H₄³⁺ as a chain of two pairs, lowest π state: a lower bound from the local energy, built term by term

An electron moves around these fixed nuclei, with positions (x, y, z) in bohr:
  1: charge 1 at (0, 0, −14)
  2: charge 1 at (0, 0, −6)
  3: charge 1 at (0, 0, 6)
  4: charge 1 at (0, 0, 14)
E is the lowest level that is odd in x. In atomic units, without the constant repulsion between the nuclei, H = −∇²/2 + V, where V is the sum over the nuclei of −(charge)/(distance from the nucleus). The lowest such state is χ = x times a positive function, as it has no nodes beyond those that its symmetry forces. Since ∇²χ = 0, ∇²(χf) = χΔf, where Δf = ∇²f + 2∇χ·∇f/χ.
A variational calculation with many Gaussians gives E ≈ −0.3759 (computed). The task is to prove a lower bound without a basis set.

Terms that are alike share a coefficient, and are written as sums:
  Σ is over all the nuclei
  Σ_A is over nuclei 1 and 4
  Σ_B is over nuclei 2 and 3
  Σ_K is over the pairs (1, 2) and (4, 3), 8.0 apart
  Σ_L is over the pair (2, 3), 12 apart
Inside a sum, a is the electron's distance from the first nucleus and b from the second. So |∇a| = 1 and Δa = 4/a, and c = ∇a·∇b is the cosine of the angle between the directions to the two nuclei. Also r² = x² + y² + z².

The local energy of φ = χ exp(−S) is
  W = Hφ/φ = V + ΔS/2 − |∇S|²/2.
For any state ψ of this symmetry, integration by parts gives ⟨ψ|H − W|ψ⟩ = ∫|∇ψ − ψ∇φ/φ|²/2 ≥ 0, so E ≥ inf W (Barta's inequality). Here S must be finite inside the region. It may have cusps, but no kink across a surface, which would add a delta function to W. W is concave in the coefficients of S, so optimizing them is a convex problem with one constraint for each configuration, and only a few constraints are active. Adding a multiple of f to S changes W at the rate Δf/2 − ∇S·∇f. It can raise the best bound by at most its coefficient times the sum of these rates, weighted by the active constraints' Lagrange multipliers. Limits are for ε → 0⁺. Where W diverges, the constraint is that its leading coefficient is not negative, and the rates are those of that coefficient. The rates use the printed coefficients. Multipliers and optimized values are only computed. The multipliers add up to 1, apart from those where W diverges, and negligible ones are left out. “Proved” means that W ≥ the bound was verified for all configurations by interval arithmetic on boxes, with 1/r as a coordinate far away, and with each pole bounded through its coefficient. Proved bounds are rounded down, and the gaps and their percentages come from the bounds and E as printed.

Start with S = α Σ_A(a) + β Σ_B(a), a product of orbitals on all the nuclei. W's poles at the nuclei must not be negative, so α ≥ 1/2 and β ≥ 1/2. But far away all the ∇a are parallel, so |∇S|² tends to at least 4, and the best bound is only −2. S needs each cusp only near its own nucleus.

Each new term comes from a scan of simple ones, with additive constants sized from the variational calculation. Every candidate in turn is added, with all the coefficients roughly optimized, and one is picked by how close its bound comes to the computed E, with a penalty for a long formula. The other candidates shown are sampled afterwards, favouring those that gain, but leaving out any that beat it or nearly tie. Pairs of the candidates shown are tried too, though some may be skipped. A pair is kept only if it looks clearly better than those tried that include the term picked and have no tiny coefficient. The search also tries dropping a term that it added earlier, or changing any additive constant in it. These tries are reported only when they are adopted.

Round 1. About 120 candidates are tried for a term γf, including these:
  f = Σ_L(ln(50 + (a − b)²)), Δf = Σ_L(8(a − b)/(a(50 + (a − b)²)) − 8(a − b)/(b(50 + (a − b)²)) + 4(1 − c)/(50 + (a − b)²) + 8(a − b)²(c − 1)/(50 + (a − b)²)²).
  f = ln(0.5 Σ_A(exp(−0.25a)) + Σ_B(exp(−0.25a))).
  f = 1/Σ(a), for which, with m for the sum, ∇m = Σ((1)∇a), Δm = Σ(4/a) and Δf = 2|∇m|²/m³ − Δm/m².
  f = Σ_A(ln(5 + a)), Δf = Σ_A(4/(a(5 + a)) − 1/(5 + a)²).
  f = Σ_B(√(50 + a²)), Δf = Σ_B(5/√(50 + a²) − a²/((50 + a²)√(50 + a²))).
  f = Σ_L(1/(a² + b²)), Δf = Σ_L(−20/(a² + b²)² + 8a²/(a² + b²)³ + 8b²/(a² + b²)³ + 16abc/(a² + b²)³).
With all the coefficients optimized again:
  f | best γ | bound
  Σ_L(ln(50 + (a − b)²)) | −3.6 | −0.710
  ln(0.5 Σ_A(exp(−0.25a)) + Σ_B(exp(−0.25a))) | −2.4 | −0.385
  1/Σ(a) | −1800 | −0.592
  Σ_A(ln(5 + a)) | 11 | −0.508
  Σ_B(√(50 + a²)) | −1.0 | −0.439
  Σ_L(1/(a² + b²)) | no gain (meaning under about 1% of what is left to gain)
Keep ln(0.5 Σ_A(exp(−0.25a)) + Σ_B(exp(−0.25a))), so that S = α Σ_A(a) + β Σ_B(a) + γ ln(0.5 Σ_A(exp(−0.25a)) + Σ_B(exp(−0.25a))).
With γ = −2.36, β = −0.02 and α = 0.099, E ≥ −0.3851 is proved, which leaves a gap of 0.0092 to the computed E.
At the optimum, the active constraints are:
  (1) (3.4, 0, 6.4), 3.4 from nucleus 3: multiplier 0.97
  (2) (0, 0, 17.7), 3.7 from nucleus 4: multiplier 0.03

Round 2. About 120 candidates are tried for a term δf, including these:
  f = z²/(50 + r²)², Δf = 2/(50 + r²)² − 36z²/(50 + r²)³ + 24r²z²/(50 + r²)⁴.
  f = z²/(20 + r²), Δf = 2/(20 + r²) − 18z²/(20 + r²)² + 8r²z²/(20 + r²)³.
  f = ln(Σ(1/(20 + a)⁴)), for which, with m for the sum, ∇m = Σ((−4/(20 + a)⁵)∇a), Δm = Σ(20/(20 + a)⁶ − 16/(a(20 + a)⁵)) and Δf = Δm/m − |∇m|²/m².
  f = Σ_L(ln(50 + ab)), Δf = Σ_L(4a/(b(50 + ab)) + 4b/(a(50 + ab)) + 2c/(50 + ab) − a²/(50 + ab)² − b²/(50 + ab)² − 2abc/(50 + ab)²).
With all the coefficients optimized again:
  f | rates at (1), (2) | weighted sum | best δ | bound
  z²/(50 + r²)² | −0.000081, 0.00010 | −0.000076 | −51 | −0.3822
  z²/(20 + r²) | −0.0069, −0.017 | −0.0072 | −0.29 | −0.3835
  ln(Σ(1/(20 + a)⁴)) | 0.0032, 0.049 | 0.0046 | 1.3 | −0.3807
  Σ_L(ln(50 + ab)) | −0.0023, −0.068 | −0.0043 | −0.65 | −0.3843
Keep ln(Σ(1/(20 + a)⁴)), so that S = α Σ_A(a) + β Σ_B(a) + γ ln(0.5 Σ_A(exp(−0.25a)) + Σ_B(exp(−0.25a))) + δ ln(Σ(1/(20 + a)⁴)).
With δ = 1.26, γ = −3.16, β = −0.032 and α = 0.0732, E ≥ −0.3809 is proved, which leaves a gap of 0.0050.
At the optimum, the active constraints are:
  (1) (3.9, 0, 7), 4.0 from nucleus 3: multiplier 0.89
  (2) (0, 0, 4), 2.0 from nucleus 3: multiplier 0.09
  (3) (0, 0, 1/ε), far away: multiplier 0.01
  (4) (0, 0, 12.9), 1.1 from nucleus 4: multiplier 0.01
  (5) (ε, 0, 6), on nucleus 3: εW → 2β − 0.446γ − 0.271δ − 1 (to three digits), multiplier 0.011

Round 3. About 110 candidates are tried for a term ηf, including these:
  f = Σ_B(1/(20 + a²)), Δf = Σ_B(8a²/(20 + a²)³ − 10/(20 + a²)²).
  f = Σ_K(ab/(5 + a + b)), Δf = Σ_K(4a/(b(5 + a + b)) + 4b/(a(5 + a + b)) + 2c/(5 + a + b) − 2a(3 + c)/(5 + a + b)² − 2b(3 + c)/(5 + a + b)² + 4ab(1 + c)/(5 + a + b)³).
  f = Σ_K(b/(1 + a)), Δf = Σ_K(4/(b(1 + a)) − 4b/(a(1 + a)²) − 2c/(1 + a)² + 2b/(1 + a)³).
  f = ln(2 Σ_A(exp(−0.4a)) + Σ_B(exp(−0.4a))).
  f = Σ_K(ln(5 + (a − b)²)), Δf = Σ_K(8(a − b)/(a(5 + (a − b)²)) − 8(a − b)/(b(5 + (a − b)²)) + 4(1 − c)/(5 + (a − b)²) + 8(a − b)²(c − 1)/(5 + (a − b)²)²).
  f = Σ_A(a²/(10 + a)), Δf = Σ_A(10/(10 + a) − 8a/(10 + a)² + 2a²/(10 + a)³).
  f = Σ_K(a/(a + b)), Δf = Σ_K(4/(a(a + b)) − 2(3 + c)/(a + b)² − 4a/(b(a + b)²) + 4a(1 + c)/(a + b)³).
With all the coefficients optimized again:
  f | rates at (1), (2), (3), (4), (5) | weighted sum | best η | bound
  Σ_B(1/(20 + a²)) | 0.00098, −0.0050, 0, −0.0012, 0 | 0.00041 | 4.5 | −0.3802
  Σ_K(ab/(5 + a + b)) | −0.070, 0.59, −0.87, 0.88, 1.2 | 0.0041 | no gain
  Σ_K(b/(1 + a)) | −0.0071, 0.063, 0, −1.3, 0.22 | −0.011 | no gain
  ln(2 Σ_A(exp(−0.4a)) + Σ_B(exp(−0.4a))) | 0.033, −0.18, 0.35, −0.60, −0.73 | 0.0026 | 0.10 | −0.3805
  Σ_K(ln(5 + (a − b)²)) | −0.0015, −0.21, 0, −0.40, −0.46 | −0.029 | −0.0029 | −0.3807
  Σ_A(a²/(10 + a)) | −0.013, 0.32, −1.7, 0.66, 0 | 0.0068 | no gain
  Σ_K(a/(a + b)) | 0.0075, −0.038, 0, 0.16, −0.25 | 0.0021 | 0.15 | −0.3806
Keep Σ_B(1/(20 + a²)), so that S = α Σ_A(a) + β Σ_B(a) + γ ln(0.5 Σ_A(exp(−0.25a)) + Σ_B(exp(−0.25a))) + δ ln(Σ(1/(20 + a)⁴)) + η Σ_B(1/(20 + a²)).
With η = 4, δ = 1.1, γ = −3.2, β = −0.023 and α = 0.059, E ≥ −0.3803 is proved, which leaves a gap of 0.0044.
At the optimum, the active constraints are:
  (1) (3.23, 0, 7.55), 3.6 from nucleus 3: multiplier 0.51
  (2) (5, 0, 7.5), 5.2 from nucleus 3: multiplier 0.29
  (3) (1.6, 0, 4.4), 2.3 from nucleus 3: multiplier 0.18
  (4) (0, 0, 1/ε), far away: multiplier 0.02

Round 4. About 110 candidates are tried for a term ζf, including these:
  f = Σ_L((a − b)²), Δf = Σ_L(20 − 8a/b − 8b/a − 4c).
  f = Σ_K(ln(50 + ab)), Δf = Σ_K(4a/(b(50 + ab)) + 4b/(a(50 + ab)) + 2c/(50 + ab) − a²/(50 + ab)² − b²/(50 + ab)² − 2abc/(50 + ab)²).
  f = Σ_L(ln(a² + b²)), Δf = Σ_L(20/(a² + b²) − 4a²/(a² + b²)² − 4b²/(a² + b²)² − 8abc/(a² + b²)²).
  f = Σ_L(ln(20 + (a − b)²)), Δf = Σ_L(8(a − b)/(a(20 + (a − b)²)) − 8(a − b)/(b(20 + (a − b)²)) + 4(1 − c)/(20 + (a − b)²) + 8(a − b)²(c − 1)/(20 + (a − b)²)²).
With all the coefficients optimized again:
  f | rates at (1), (2), (3), (4) | weighted sum | best ζ | bound
  Σ_L((a − b)²) | −2.53, 1.56, 4.69, 0 | 0.0063 | no gain
  Σ_K(ln(50 + ab)) | −0.0068, −0.036, 0.094, 0 | 0.0030 | 0.19 | −0.3798
  Σ_L(ln(a² + b²)) | −0.0167, −0.0278, 0.105, 0 | 0.0023 | 0.099 | −0.3800
  Σ_L(ln(20 + (a − b)²)) | −0.030, 0.0027, −0.0027, 0 | −0.015 | −0.15 | −0.3787
Keep Σ_L(ln(20 + (a − b)²)), so that S = α Σ_A(a) + β Σ_B(a) + γ ln(0.5 Σ_A(exp(−0.25a)) + Σ_B(exp(−0.25a))) + δ ln(Σ(1/(20 + a)⁴)) + η Σ_B(1/(20 + a²)) + ζ Σ_L(ln(20 + (a − b)²)).
With ζ = −0.14, η = 5, δ = 0.75, γ = −2.83, β = 0 and α = 0.0612, E ≥ −0.3788 is proved, which leaves a gap of 0.0029.
At the optimum, the active constraints are:
  (1) (5.5, 0, 7.4), 5.7 from nucleus 3: multiplier 0.546
  (2) (2.8, 0, 6.8), 2.9 from nucleus 3: multiplier 0.23
  (3) (1.2, 0, 4), 2.3 from nucleus 3: multiplier 0.2
  (4) (0, 0, 14.5), 0.50 from nucleus 4: multiplier 0.02
  (5) (0, 0, 0), 6.0 from nuclei 2 and 3: multiplier 0.004

Round 5. About 100 candidates are tried for a term κf, including these:
  f = Σ_K(b/(1 + a)).
  f = Σ_K(ab/(a + b)), Δf = Σ_K(4a/(b(a + b)) + 4b/(a(a + b)) + 2c/(a + b) − 2a(3 + c)/(a + b)² − 2b(3 + c)/(a + b)² + 4ab(1 + c)/(a + b)³).
  f = Σ_K((a − b)²/(a + b)²), Δf = Σ_K(8(a − b)/(a(a + b)²) − 8(a − b)/(b(a + b)²) + 4(1 − c)/(a + b)² − 8(a − b)²/(a(a + b)³) − 8(a − b)²/(b(a + b)³) + 12(1 + c)(a − b)²/(a + b)⁴).
  f = Σ_L((a − b)²/(a + b)²), Δf = Σ_L(8(a − b)/(a(a + b)²) − 8(a − b)/(b(a + b)²) + 4(1 − c)/(a + b)² − 8(a − b)²/(a(a + b)³) − 8(a − b)²/(b(a + b)³) + 12(1 + c)(a − b)²/(a + b)⁴).
  f = Σ_K((a − b)²), Δf = Σ_K(20 − 8a/b − 8b/a − 4c).
  f = Σ_L(ab/(a + b)), Δf = Σ_L(4a/(b(a + b)) + 4b/(a(a + b)) + 2c/(a + b) − 2a(3 + c)/(a + b)² − 2b(3 + c)/(a + b)² + 4ab(1 + c)/(a + b)³).
  f = √(20 + r²), Δf = 5/√(20 + r²) − r²/((20 + r²)√(20 + r²)).
With all the coefficients optimized again:
  f | rates at (1), (2), (3), (4), (5) | weighted sum | best κ | bound
  Σ_K(b/(1 + a)) | −0.020, 0.015, 0.047, −11, 0.031 | −0.22 | −0.018 | −0.37813
  Σ_K(ab/(a + b)) | −0.19, 0.015, 0.50, 2.6, 0.34 | 0.053 | 0.014 | −0.37827
  Σ_K((a − b)²/(a + b)²) | 0.015, 0.016, −0.045, −1.1, −0.021 | −0.019 | −0.037 | −0.37842
  Σ_L((a − b)²/(a + b)²) | 0.017, −0.0042, −0.011, 0.011, 0.028 | 0.0064 | 0.12 | −0.37825
  Σ_K((a − b)²) | 2.4, 1.5, −10, −61, −6.1 | −1.6 | −0.00043 | −0.37829
  Σ_L(ab/(a + b)) | −0.14, 0.071, 0.19, −0.28, 0.083 | −0.027 | −0.042 | −0.37794
  √(20 + r²) | −0.16, 0.0079, 0.59, −0.52, 0.56 | 0.024 | 0.056 | −0.37783
Keep √(20 + r²), so that S = α Σ_A(a) + β Σ_B(a) + γ ln(0.5 Σ_A(exp(−0.25a)) + Σ_B(exp(−0.25a))) + δ ln(Σ(1/(20 + a)⁴)) + η Σ_B(1/(20 + a²)) + ζ Σ_L(ln(20 + (a − b)²)) + κ√(20 + r²).
With κ = 0.06, ζ = −0.17, η = 2.4, δ = 1.1, γ = −3.05, β = −0.0495 and α = 0.0695, E ≥ −0.37788 is proved, which leaves a gap of 0.0020.

So far, S = 0.0695 Σ_A(a) − 0.0495 Σ_B(a) − 3.05 ln(0.5 Σ_A(exp(−0.25a)) + Σ_B(exp(−0.25a))) + 1.1 ln(Σ(1/(20 + a)⁴)) + 2.4 Σ_B(1/(20 + a²)) − 0.17 Σ_L(ln(20 + (a − b)²)) + 0.06√(20 + r²)
gives E ≥ −0.37788. The gap is 0.53% of the binding energy, −E.

The search went further. Those steps are left out, as each gained little or was not proved, but they did lead to a better bound. The best one proved is E ≥ −0.37772, which leaves a gap of 0.0018, and comes from
  S = 0.111 Σ_A(a) − 0.046 Σ_B(a) − 2.836 ln(0.5 Σ_A(exp(−0.25a)) + Σ_B(exp(−0.25a))) + 0.79 ln(Σ(1/(20 + a)⁴)) + 1.4 Σ_B(1/(20 + a²)) − 0.16 Σ_L(ln(20 + (a − b)²)) + 0.03√(20 + r²) + 20 Σ_A(1/(50 + a²)).